Building the Kantorovich potential of four electrons on 11 sites of a simple cubic lattice

A finite lattice model has four electrons, at most one per site. The sites are A (0,0,0), B (1,0,0), C (0,1,0), D (1,1,0), E (1,2,0), F (0,0,1), G (1,0,1), H (0,1,1), J (1,1,1), K (2,1,1), L (1,2,1). The softened Coulomb pair energy 500/√(r² + 9) is rounded to w = 158, 151, 144, 139, 134, 129 at squared distances r² = 1, 2, 3, 4, 5, 6. The mean occupations are ρ = A 0.7, B 0.4, C 0.5, D 0.2, E 0.2, F 0.7, G 0.3, H 0.5, J 0.2, K 0.1, L 0.2. A plan is a mixture of configurations (lists of occupied sites) with these means, and V is the least mean repulsion of any plan. No quantum state with these occupations has less.

The pair energies are
    B   C   D   E   F   G   H   J   K   L
A 158 158 151 134 158 151 151 144 129 129
B     151 158 139 151 158 144 151 144 134
C         158 151 151 144 158 151 134 144
D             158 144 151 151 158 151 151
E                 129 134 144 151 144 158
F                     158 158 151 134 134
G                         151 158 151 139
H                             158 139 151
J                                 158 158
K                                     151

Given any potential u on the sites, call a configuration's repulsion minus its sum of u its net energy. If c is the lowest of the 330 net energies, averaging gives V ≥ c + Σ u_i ρ_i. Start from the Fermi–Amaldi potential, 3/4 of Σ_{j≠i} w_ij ρ_j, rounded: u = A 374, B 407, C 400, D 434, E 401, F 373, G 419, H 400, J 434, K 408, L 402. The lowest is DEGJ, with c = 910 − 434 − 401 − 419 − 434 = −778, so V ≥ −778 + 1586.4 = 808.4.

If every lowest configuration has at most k electrons in a set S, but ρ(S) > k, raising u on S by δ gains δ(ρ(S) − k), until a fuller configuration ties. Each step scans many sets for an S with a large gain. It lists the configurations that are lowest, then one that ties with them soonest and its present net energy. A site written twice counts double, and is raised by 2δ.
1. S = AF has ρ = 1.4 but gets none from DEGJ. ADJK has 1 there, at 891 − 374 − 434 − 434 − 408 = −759, so δ = 19. Now u = (393, 407, 400, 434, 401, 392, 419, 400, 434, 408, 402), c = −778, V ≥ 835.
2. S = ABCFGH has ρ = 3.1 but gets at most 2 from ADJK, AEGK, DEGJ. BCGL has 3 there, at 870 − 407 − 400 − 419 − 402 = −758, so δ = 20. Now u = (413, 427, 420, 434, 401, 412, 439, 420, 434, 408, 402), c = −818, V ≥ 857.
3. S = ABCDFHJ has ρ = 3.2 but gets at most 2 from AEGK, BCGL. ADGJ has 3 there, at 913 − 413 − 434 − 439 − 434 = −807, so δ = 11. Now u = (424, 438, 431, 445, 401, 423, 439, 431, 445, 408, 402), c = −840, V ≥ 870.2.
4. S = ACEFHL has ρ = 2.8 but gets at most 2 from ADGJ, BCGJ, BCGL, BDGH, CDGJ. ACGL has 3 there, at 865 − 424 − 431 − 439 − 402 = −831, so δ = 9. Now u = (433, 438, 440, 445, 410, 432, 439, 440, 445, 408, 411), c = −858, V ≥ 877.4.
5. S = ABCDFGHJ has ρ = 3.5 but gets 3 from ACGL, BCGL. ACGJ has 4 there, at 906 − 433 − 440 − 439 − 445 = −851, so δ = 7. Now u = (440, 445, 447, 452, 410, 439, 446, 447, 452, 408, 411), c = −879, V ≥ 880.9.
6. S = ACFH has ρ = 2.4 but gets at most 2 from ACGJ, ACGL, ADGH, BCGH, BCGL, CDGH. ACHK has 3 there, at 869 − 440 − 447 − 447 − 408 = −873, so δ = 6. Now u = (446, 445, 453, 452, 410, 445, 446, 453, 452, 408, 411), c = −891, V ≥ 883.3.
7. S = ABEF has ρ = 2 but gets at most 1 from ACGJ, ACGL, ACHK, ADGH, BCGH, CDGH. ABHJ has 2 there, at 906 − 446 − 445 − 453 − 452 = −890, so δ = 1. Now u = (447, 446, 453, 452, 411, 446, 446, 453, 452, 408, 411), c = −892, V ≥ 884.3.
8. S = F has ρ = 0.7 but gets none from ABHJ, ACGJ, ACGL, ACHK, ADGH, AEGH, BCGH. ADFJ has 1 there, at 906 − 447 − 452 − 446 − 452 = −891, so δ = 1. Now u = (447, 446, 453, 452, 411, 447, 446, 453, 452, 408, 411), c = −892, V ≥ 885.
9. S = ABFG has ρ = 2.1 but gets at most 2 from ABHJ, ACGJ, ACGL, ACHK, ADFJ, ADGH, AEGH, BCFJ, BCFL, BCGH, BDFH, BEFH, CDFG. ABFL has 3 there, at 864 − 447 − 446 − 447 − 411 = −887, so δ = 5. Now u = (452, 451, 453, 452, 411, 452, 451, 453, 452, 408, 411), c = −902, V ≥ 885.5.
10. S = ACFH has ρ = 2.4 but gets 2 from ABFL, ABHJ, ACGJ, ACGL, ADFJ, ADGH, AEFG, AEGH, BCFJ, BCFL, BCGH, BDFH, BEFH, CDFG. ACFK has 3 there, at 864 − 452 − 453 − 452 − 408 = −901, so δ = 1. Now u = (453, 451, 454, 452, 411, 453, 451, 454, 452, 408, 411), c = −904, V ≥ 885.9.
11. S = ACFFGHHJL has ρ = 4.3 but gets 4 from 15 configurations. ACFJ has 5 there, at 913 − 453 − 454 − 453 − 452 = −899, so δ = 5. Now u = (458, 451, 459, 452, 411, 463, 456, 464, 457, 408, 416), c = −924, V ≥ 887.4.

The lowest configurations can now be mixed into ρ, and such a plan attains the bound:
probability | configuration | repulsion | sum of u
0.2 | ADFJ | 151 + 158 + 144 + 144 + 158 + 151 = 906 | 1830
0.2 | AEGH | 134 + 151 + 151 + 134 + 144 + 151 = 865 | 1789
0.2 | BCFH | 151 + 151 + 144 + 151 + 158 + 158 = 913 | 1837
0.1 | ABFL | 158 + 158 + 129 + 151 + 134 + 134 = 864 | 1788
0.1 | ACFK | 158 + 158 + 129 + 151 + 134 + 134 = 864 | 1788
0.1 | ACGH | 158 + 151 + 151 + 144 + 158 + 151 = 913 | 1837
0.1 | BCFL | 151 + 151 + 134 + 151 + 144 + 134 = 865 | 1789
Hence V = 0.2·906 + 0.2·865 + 0.2·913 + 0.1·864 + 0.1·864 + 0.1·913 + 0.1·865 = 887.4, which is 169.75 below the mean field, Σ_{i<j} w_ij ρ_i ρ_j = 1057.15. Relative to that 169.75, the gap was 47% initially, 10% after step 3, 2.4% after step 6, 1.1% after step 9 and 0.88% after step 10.

Other starting points would have given:
trial potential | u, rounded | lowest | V ≥ | gap
zero | 0, 0, 0, 0, 0, 0, 0, 0, 0, 0, 0 | AEFK | 828 | 35%
the Hartree potential Σ_{j≠i} w_ij ρ_j | 498, 542, 533, 578, 535, 498, 559, 533, 578, 544, 535 | DEGJ | 774.3 | 67%
the potential of ρ less the one unit of charge nearest the site (its own first) | 451, 447, 454, 452, 412, 451, 448, 454, 452, 407, 412 | ACGL, ADFJ, AEGH | 884.9 | 1.5%